The order of the low levels of LiHeH₂⁵⁺ (line, R = 1.25 bohr)

Two electrons move in the continuum around fixed nuclei: H(1), Li, He and H(2) lie on a line in that order, with spacing R, where R = 1.25. In atomic units Ĥ = h₁ + h₂ + 1/r₁₂, with h = −∇²/2 − 1/r_H(1) − 3/r_Li − 2/r_He − 1/r_H(2). Energies omit the nuclear repulsion, 2/1.25 + 3/1.25 + 6/1.25 + 2/2.5 + 3/2.5 + 1/3.75 ≈ 11.067. The point group is C∞v, of whose rotations about the z axis only multiples of 45° are used to sort the states. Levels are numbered 1¹Σ⁺, 2¹Σ⁺, … in each sector. How much of their order can be proved?

Bounds are rounded outwards (lower ones down, upper ones up). Gaps come from the printed numbers.

The states of h below −1.12 are counted by the eigenvalues above 1 of its Birman–Schwinger kernel. Expanding that in 2024 Sturmians, with a bound on the rest, shows that eigenvalue number 31 is at most 0.981, so there are only 30: 10×σ + 6×π + 3×δ + φ. Gaussian orbitals |i⟩ approximate those, and 4×σ + 2×π more allow for correlation. Bounds on their residuals prove h ≥ Σ eᵢ|i⟩⟨i| − 1.12(1 − P), where P projects on all 38. These are the main ones used below, with their radius about the centre of charge, their mean inverse distance from each kind of centre (which shows where they sit) and their e:

orbital | √⟨r²⟩ | ⟨1/r_H(1)⟩ | ⟨1/r_Li⟩ | ⟨1/r_He⟩ | ⟨1/r_H(2)⟩ | e
1σ | 0.754 | 0.77 | 2.91 | 0.90 | 0.42 | −7.359
2σ | 1.04 | 0.47 | 1.01 | 2.11 | 0.77 | −5.253
3σ | 1.80 | 1.27 | 0.93 | 0.57 | 0.46 | −3.455
1π | 1.37 | 0.55 | 0.92 | 0.76 | 0.45 | −3.404
4σ | 2.0 | 0.44 | 0.74 | 0.78 | 1.14 | −2.940
5σ | 1.9 | 0.55 | 0.63 | 0.82 | 0.48 | −2.634

Without repulsion a configuration has its bare energy, the sum of its e. A state with an electron outside P is only known to lie above −7.359 − 1.12 = −8.479, a ceiling on every bound from these orbitals. Bazley's projection restores part of the repulsion: by Cauchy–Schwarz, 1/r₁₂ is at least the operator that is (Q r₁₂ Q)⁻¹ on a set Q of configurations and 0 elsewhere, so that replacement lowers every level. Here Q holds all 1444 products, and the true Ĥ in the same space gives upper bounds (34 s). Each gap is relative to the level's distance below the one-electron ion at −7.355.

level | leading configuration (uncertified) | its bare energy | lower | upper | gap
1¹Σ⁺ | (1σ)² 94% | −7.359 − 7.359 = −14.718 | −13.209 | −13.079 | 2.3%
1³Σ⁺ | 1σ 2σ 99% | −7.359 − 5.253 = −12.612 | −11.870 | −11.845 | 0.56%
2¹Σ⁺ | 1σ 2σ 92% | −7.359 − 5.253 = −12.612 | −11.647 | −11.557 | 2.1%
2³Σ⁺ | 1σ 3σ 95% | −7.359 − 3.455 = −10.814 | −10.128 | −10.107 | 0.76%
3¹Σ⁺ | 1σ 3σ 88% | −7.359 − 3.455 = −10.814 | −10.040 | −9.991 | 1.9%
1³Π | 1σ 1π 97% | −7.359 − 3.404 = −10.763 | −10.015 | −9.994 | 0.80%
1¹Π | 1σ 1π 93% | −7.359 − 3.404 = −10.763 | −9.935 | −9.891 | 1.7%
3³Σ⁺ | 1σ 4σ 94% | −7.359 − 2.940 = −10.299 | −9.769 | −9.749 | 0.84%
4¹Σ⁺ | 1σ 4σ 78% | −7.359 − 2.940 = −10.299 | −9.699 | −9.637 | 2.7%
5¹Σ⁺ | 1σ 5σ 66% | −7.359 − 2.634 = −9.993 | −9.455 | −9.408 | 2.3%
4³Σ⁺ | 1σ 5σ 95% | −7.359 − 2.634 = −9.993 | −9.421 | −9.399 | 1.1%

The same calculation puts every other level at −9.346 or above, so exactly 5·1 + 1·2 + 4·3 + 1·6 = 25 states lie lower, counting each level's spin and spatial degeneracy. The proved order is 1¹Σ⁺ < 1³Σ⁺ < 2¹Σ⁺ < 2³Σ⁺ < {3¹Σ⁺, 1³Π} < 1¹Π < 3³Σ⁺ < 4¹Σ⁺ < {5¹Σ⁺, 4³Σ⁺}, with overlapping enclosures in braces.

Separate Temple–Lehmann bounds with correlated Gaussians narrow 1¹Σ⁺ to [−13.0890303, −13.0889661], 1³Σ⁺ to [−11.8471694, −11.8470842], 2¹Σ⁺ to [−11.56631, −11.56580] and 1³Π to [−9.997107, −9.996223].

Where one configuration makes up at least half of both a triplet and a singlet of the same symmetry, the best of these enclosures test Hund's rule. The means are those of the pure configuration in each spin:

configuration | levels | ⟨r₁₂⟩ | ⟨1/r₁₂⟩ | singlet − triplet | lower level
1σ 2σ | 1³Σ⁺, 2¹Σ⁺ | 1.46, 1.27 | 0.775, 1.07 | [0.2807742, 0.2813694] | triplet
1σ 3σ | 2³Σ⁺, 3¹Σ⁺ | 1.60, 1.53 | 0.740, 0.910 | [0.067, 0.137] | triplet
1σ 1π | 1³Π, 1¹Π | 1.46, 1.34 | 0.806, 0.967 | [0.061223, 0.106107] | triplet
1σ 4σ | 3³Σ⁺, 4¹Σ⁺ | 2.16, 2.13 | 0.564, 0.685 | [0.050, 0.132] | triplet
1σ 5σ | 4³Σ⁺, 5¹Σ⁺ | 1.95, 1.94 | 0.602, 0.637 | [−0.056, 0.013] | undecided